Building the Kantorovich potential of five electrons on 10 sites of a triangular lattice

A finite lattice model has five electrons, at most one per site. Along two unit vectors at 60°, the sites are A (1,0), B (2,0), C (0,1), D (1,1), E (2,1), F (0,2), G (1,2), H (2,2), J (0,3), K (1,3):

   A B
  C D E
   F G H
    J K

The softened Coulomb pair energy 180/(r + 2) is rounded to w = 60, 48, 45, 39, 36 at squared distances r² = 1, 3, 4, 7, 9. The mean occupations are ρ = A 0.25, B 0.25, C 0.25, D 0.35, E 0.45, F 0.4, G 0.7, H 0.7, J 0.7, K 0.95. A plan is a mixture of configurations (lists of occupied sites) with these means, and V is the least mean repulsion of any plan. No quantum state with these occupations has less.

The pair energies are
   B  C  D  E  F  G  H  J  K
A 60 60 60 48 48 45 39 39 36
B    48 60 60 45 48 45 39 39
C       60 45 60 48 39 45 39
D          60 60 60 48 48 45
E             48 60 60 45 48
F                60 45 60 48
G                   60 60 60
H                      48 60
J                         60

Given any potential u on the sites, call a configuration's repulsion minus its sum of u its net energy. If c is the lowest of the 252 net energies, averaging gives V ≥ c + Σ u_i ρ_i. Start from the Hartree potential Σ_{j≠i} w_ij ρ_j, rounded: u = A 212, B 222, C 222, D 248, E 240, F 242, G 248, H 225, J 224, K 211. The lowest are AEFHJ, BDFHJ, with c = 480 − 212 − 240 − 242 − 225 − 224 = −663, so V ≥ −663 + 1143.95 = 480.95.

If every lowest configuration has at most k electrons in a set S, but ρ(S) > k, raising u on S by δ gains δ(ρ(S) − k), until a fuller configuration ties. Each step scans many sets for an S with a large gain. It lists the configurations that are lowest, then one that ties with them soonest and its present net energy.
1. S = DGJK has ρ = 2.7 but gets at most 2 from AEFHJ, BDFHJ. BDGHJ has 3 there, at 516 − 222 − 248 − 248 − 225 − 224 = −651, so δ = 12. Now u = (212, 222, 222, 260, 240, 242, 260, 225, 236, 223), c = −687, V ≥ 489.35.
2. S = EGHJK has ρ = 3.5 but gets at most 3 from BDFHJ, BDGHJ, CDEGJ, CDGHJ. CEGHJ has 4 there, at 510 − 222 − 240 − 260 − 225 − 236 = −673, so δ = 14. Now u = (212, 222, 222, 260, 254, 242, 274, 239, 250, 237), c = −729, V ≥ 496.35.
3. S = FGHK has ρ = 2.75 but gets at most 2 from BDGHJ, CDEGJ, CDGHJ, CEGHJ, DEGJK. AEFGK has 3 there, at 501 − 212 − 254 − 242 − 274 − 237 = −718, so δ = 11. Now u = (212, 222, 222, 260, 254, 253, 285, 250, 250, 248), c = −751, V ≥ 504.6.
4. S = HJK has ρ = 2.35 but gets at most 2 from AEFGK, BDGHJ, CDGHJ, CEGHJ, DEFGK, DEGJK. DGHJK has 3 there, at 549 − 260 − 285 − 250 − 250 − 248 = −744, so δ = 7. Now u = (212, 222, 222, 260, 254, 253, 285, 257, 257, 255), c = −765, V ≥ 507.05.
5. S = ABEHK has ρ = 2.6 but gets at most 2 from BDGHJ, CDGHJ, CEGHJ, DEGJK, DGHJK. AEGJK has 3 there, at 501 − 212 − 254 − 285 − 257 − 255 = −762, so δ = 3. Now u = (215, 225, 222, 260, 257, 253, 285, 260, 257, 258), c = −771, V ≥ 508.85.
6. S = CFJK has ρ = 2.3 but gets at most 2 from AEGJK, BDGHJ, BFGHK, CEGHJ, DEGJK, DGHJK. CEGJK has 3 there, at 510 − 222 − 257 − 285 − 257 − 258 = −769, so δ = 2. Now u = (215, 225, 224, 260, 257, 255, 285, 260, 259, 260), c = −775, V ≥ 509.45.
7. S = ABCDFJK has ρ = 3.15 but gets at most 3 from AEGJK, BFGHK, CEGHJ, CEGJK, DEGJK, DGHJK. BDHJK has 4 there, at 492 − 225 − 260 − 260 − 259 − 260 = −772, so δ = 3. Now u = (218, 228, 227, 263, 257, 258, 285, 260, 262, 263), c = −784, V ≥ 509.9.
8. S = ACH has ρ = 1.2 but gets at most 1 from AEGJK, BDHJK, BFGHK, CEGJK, DEGJK, DFHJK, DGHJK. ADHJK has 2 there, at 483 − 218 − 263 − 260 − 262 − 263 = −783, so δ = 1. Now u = (219, 228, 228, 263, 257, 258, 285, 261, 262, 263), c = −785, V ≥ 510.1.
9. S = EH has ρ = 1.15 but gets 1 from ADHJK, AEGJK, AFGHK, BDHJK, BFGHK, CDHJK, CEGJK, DFHJK, DGHJK. DEHJK has 2 there, at 522 − 263 − 257 − 261 − 262 − 263 = −784, so δ = 1. Now u = (219, 228, 228, 263, 258, 258, 285, 262, 262, 263), c = −786, V ≥ 510.25.
10. S = ABCDEFGHJ has ρ = 4.05 but gets 4 from ADHJK, AEGJK, AFGHK, BDHJK, BFGHK, CDHJK, CEGJK, DEHJK, DFHJK, DGHJK. BCGHJ has 5 there, at 480 − 228 − 228 − 285 − 262 − 262 = −785, so δ = 1. Now u = (220, 229, 229, 264, 259, 259, 286, 263, 263, 263), c = −790, V ≥ 510.3.

The lowest configurations can now be mixed into ρ, and such a plan attains the bound:
probability | configuration | repulsion | sum of u
0.2 | CEGJK | 45 + 48 + 45 + 39 + 60 + 45 + 48 + 60 + 60 + 60 = 510 | 1300
0.15 | AFGHK | 48 + 45 + 39 + 36 + 60 + 45 + 48 + 60 + 60 + 60 = 501 | 1291
0.15 | BFGHK | 45 + 48 + 45 + 39 + 60 + 45 + 48 + 60 + 60 + 60 = 510 | 1300
0.1 | AEGJK | 48 + 45 + 39 + 36 + 60 + 45 + 48 + 60 + 60 + 60 = 501 | 1291
0.1 | BDHJK | 60 + 45 + 39 + 39 + 48 + 48 + 45 + 48 + 60 + 60 = 492 | 1282
0.1 | DEHJK | 60 + 48 + 48 + 45 + 60 + 45 + 48 + 48 + 60 + 60 = 522 | 1312
0.1 | DFHJK | 60 + 48 + 48 + 45 + 45 + 60 + 48 + 48 + 60 + 60 = 522 | 1312
0.05 | CEGHJ | 45 + 48 + 39 + 45 + 60 + 60 + 45 + 60 + 60 + 48 = 510 | 1300
0.05 | DGHJK | 60 + 48 + 48 + 45 + 60 + 60 + 60 + 48 + 60 + 60 = 549 | 1339
Hence V = 0.2·510 + 0.15·501 + 0.15·510 + 0.1·501 + 0.1·492 + 0.1·522 + 0.1·522 + 0.05·510 + 0.05·549 = 510.3, which is 61.89 below the mean field, Σ_{i<j} w_ij ρ_i ρ_j = 572.19. Relative to that 61.89, the gap was 47% initially, 23% after step 2, 2.3% after step 5, 0.32% after step 8 and 0.081% after step 9.